Order of two Bloch levels at H in a body-centred cubic lattice with space group I23

A particle in the infinite continuum has H = −∇² + V, with

V = 0.2 C₁ + 0.2 C₂ + 0.1 C₃
C₁ = cos(x + y) + cos(x − y) + cyclic
C₂ = sin 2x sin y sin z + cyclic
C₃ = cos(3x + y) + cos(3x − y) + cyclic

Lengths are in units of a/2π and energies of (2πħ/a)²/2m, for a cube of side a. Reciprocal vectors G = (h, j, l) have integer entries with h + j + l even, and |G|² = h² + j² + l².

At Bloch vector k = (1, 0, 0), sector A is even under (x, y, z) → (−x, −y, z), and odd under (x, −y, −z). Sector B is even under (−x, −y, z) and (−z, −x, y). Bound their lowest levels, E_A and E_B, and Δ = E_B − E_A. “+ cyclic” adds the two images, under x → y → z → x, of all the terms before it in its sum.

Bounds are rounded outwards (lower ones down, upper ones up), and each term in a sum's upper bound is rounded up. Percentages, and bounds on Δ for this V, come from the printed numbers.

Term by term V ≥ −(0.2×6 + 0.2×3 + 0.1×6) = −2.4, and subdividing the cell proves V ≥ v = −0.908.

Sector A has symmetrized waves of kinetic energy 1, 3, 3, …, of which 13 are needed.

function | kinetic energy t | mean square
f₁ = sin z | 1 | 1/2
f₂ = sin x sin y cos z | 3 | 1/8
f₃ = cos x cos y sin z | 3 | 1/8
f₄ = sin 2x sin y | 5 | 1/4
f₅ = sin x sin 2y | 5 | 1/4
f₆ = cos x sin 2z | 5 | 1/4
f₇ = cos y sin 2z | 5 | 1/4
f₈ = sin 2x sin y cos 2z | 9 | 1/8
f₉ = sin x sin 2y cos 2z | 9 | 1/8
f₁₀ = cos 3x cos y sin z | 11 | 1/8
f₁₁ = sin x sin y cos 3z | 11 | 1/8
f₁₂ = cos 3y sin 2z | 13 | 1/4
f₁₃ = cos x sin 4z | 17 | 1/4

C₁f₁ = 2 f₃ + f₆ + f₇
C₂f₁ = (1/2) f₂ + (1/2) f₄ + (1/2) f₅ − (1/2) f₈ − (1/2) f₉ − (1/2) f₁₁
C₃f₁ = −f₆ + 2 f₁₀ + f₁₂ + f₁₃
Vf₁ = 0.1 f₂ + 0.4 f₃ + 0.1 f₄ + 0.1 f₅ + 0.1 f₆ + 0.2 f₇ − 0.1 f₈ − 0.1 f₉ + 0.2 f₁₀ − 0.1 f₁₁ + 0.1 f₁₂ + 0.1 f₁₃

So f₁ has energy θ = 1, and squared couplings (after normalization) w₂ = 0.1²/4 = 0.0025, w₃ = 0.4²/4 = 0.04, w₄ = 0.1²/2 = 0.005, w₅ = 0.1²/2 = 0.005, w₆ = 0.1²/2 = 0.005, w₇ = 0.2²/2 = 0.02, w₈ = 0.1²/4 = 0.0025, w₉ = 0.1²/4 = 0.0025, w₁₀ = 0.2²/4 = 0.01, w₁₁ = 0.1²/4 = 0.0025, w₁₂ = 0.1²/2 = 0.005 and w₁₃ = 0.1²/2 = 0.005. Orthogonal to f₁, H ≥ t + v ≥ 3 − 0.908 = 2.092. By the Schur complement, any E below 2.092 with Σ w/(t + v − E) ≤ θ − E is a lower bound. At E = 0.948 the sum is 0.0425/1.144 + 0.035/3.144 + 0.005/7.144 + 0.0125/9.144 + 0.005/11.144 + 0.005/15.144 ≤ 0.0372 + 0.0112 + 0.0007 + 0.0014 + 0.0005 + 0.0004 = 0.0514, and θ − E = 0.052, so E_A ≥ 0.948. Temple's inequality, with variance Σw = 0.105 and the second level at least 2.092, gives 1 − 0.105/1.092 ≥ 0.903. V averages 0 in f₃, so f₁ + u f₃ has energy (1 + 0.2 u + 0.75 u²)/(1 + 0.25 u²), and u = −0.2 gives E_A ≤ 0.981.

Sector B starts at t = 1, 3, 3, …, of which eleven are needed.

function | t | mean square
g₁ = cos x + cos y + cos z | 1 | 3/2
g₂ = cos x cos y cos z | 3 | 1/8
g₃ = sin x sin y sin z | 3 | 1/8
g₄ = cos(2x + y) + cos(2x − y) + cyclic | 5 | 3
g₅ = cos(2x + z) + cos(2x − z) + cyclic | 5 | 3
g₆ = cos 3x + cos 3y + cos 3z | 9 | 3/2
g₇ = sin 2x sin 2y sin z + cyclic | 9 | 3/8
g₈ = cos 3x cos y cos z + cyclic | 11 | 3/8
g₉ = sin 3x sin y sin z + cyclic | 11 | 3/8
g₁₀ = cos(3x + 2y) + cos(3x − 2y) + cyclic | 13 | 3
g₁₁ = cos(4x + y) + cos(4x − y) + cyclic | 17 | 3

C₁g₁ = 2 g₁ + 6 g₂ + (1/2) g₄ + (1/2) g₅
C₂g₁ = (3/2) g₃ + g₇ + (1/2) g₉
C₃g₁ = (1/2) g₄ + g₆ + 2 g₈ + (1/2) g₁₀ + (1/2) g₁₁
Vg₁ = 0.4 g₁ + 1.2 g₂ + 0.3 g₃ + 0.15 g₄ + 0.1 g₅ + 0.1 g₆ + 0.2 g₇ + 0.2 g₈ + 0.1 g₉ + 0.05 g₁₀ + 0.05 g₁₁

Here θ = 1 + 0.4 = 1.4, and w₂ = 1.2²/12 = 0.12, w₃ = 0.3²/12 = 0.0075, w₄ = 0.15²×2 = 0.045, w₅ = 0.1²×2 = 0.02, w₆ = 0.1² = 0.01, w₇ = 0.2²/4 = 0.01, w₈ = 0.2²/4 = 0.01, w₉ = 0.1²/4 = 0.0025, w₁₀ = 0.05²×2 = 0.005 and w₁₁ = 0.05²×2 = 0.005. E must stay below 3 − 0.908 = 2.092. At E = 1.22 the sum is 0.1275/0.872 + 0.065/2.872 + 0.02/6.872 + 0.0125/8.872 + 0.005/10.872 + 0.005/14.872 ≤ 0.147 + 0.023 + 0.003 + 0.002 + 0.001 + 0.001 = 0.177, and θ − E = 0.18, so E_B ≥ 1.22. Temple's inequality, with variance Σw = 0.235, gives 1.4 − 0.235/0.692 ≥ 1.06. V averages 0 in g₂, so g₁ + u g₂ has energy (1.4 + 0.2 u + 0.25 u²)/(1 + (1/12) u²), and u = −0.72 gives E_B ≤ 1.33.

So far 0.239 ≤ Δ ≤ 0.382, which already puts A lower. Now let P project on a sector's n functions of least kinetic energy, listed above or not. Ritz's upper bound ignores the rest. Schur's lower bound keeps the couplings to them, but lowers V to −0.908 among them. Aronszajn's lowers W = V + 0.908 ≥ 0 to WP(PWP)⁻¹PW, and also bounds the second level, which Temple's inequality needs.

sector | n | Ritz (upper) | Schur | Aronszajn | Temple | (upper − best lower)/splitting | time
A | 1 | 1.000 | 0.948 | 0.951 | 0.903 | 14% | 4 ms
A | 3 | 0.979 | 0.966 | 0.966 | 0.949 | 3.8% | 4 ms
A | 9 | 0.9719 | 0.9688 | 0.9688 | 0.9573 | 0.91% | 5 ms
A | 22 | 0.96989 | 0.96905 | 0.96905 | 0.96452 | 0.25% | 8 ms
A | 58 | 0.9691092 | 0.9691081 | 0.9691081 | 0.9690960 | 0.00032% | 17 ms
B | 1 | 1.40 | 1.22 | 1.24 | 1.06 | 47% | 4 ms
B | 3 | 1.324 | 1.307 | 1.308 | 1.277 | 4.7% | 4 ms
B | 8 | 1.3134 | 1.3114 | 1.3114 | 1.3015 | 0.58% | 4 ms
B | 18 | 1.311652 | 1.311624 | 1.311624 | 1.311336 | 0.0082% | 5 ms
B | 43 | 1.31162583 | 1.31162576 | 1.31162576 | 1.31162448 | 2.0×10⁻⁵% | 8 ms

Hence 0.34251656 ≤ Δ ≤ 0.34251773, and A is lower. Among all the levels at this k (uncertified), E_A is shared by bands 3 to 5 and E_B is band 6.

First-order perturbation theory gives Δ = 0.4. Second order gives 1 − 0.0425/2 − 0.035/4 − 0.005/8 − 0.0125/10 − 0.005/12 − 0.005/16 ≈ 0.9674 for A, which is provably too low, by about 0.50% of |Δ|. For B it gives 1.4 − 0.1275/2 − 0.065/4 − 0.02/8 − 0.0125/10 − 0.005/12 − 0.005/16 ≈ 1.3155, which is provably too high, by about 1.1% of |Δ|.

By Hellmann–Feynman, ⟨C⟩ is a level's slope in that term's amplitude. Every term has mean 0 in f₁. The means in the converged states are uncertified, and the last column is proved.

term | mean in state A | in g₁ | in state B | Δ without the term
C₁ | −0.25 | 2 | 1.21 | [−0.00193, −0.00192]
C₂ | −0.04 | 0 | −0.06 | [0.344, 0.345]
C₃ | −0.02 | 0 | −0.11 | [0.349, 0.350]

Removing C₁ reverses the order.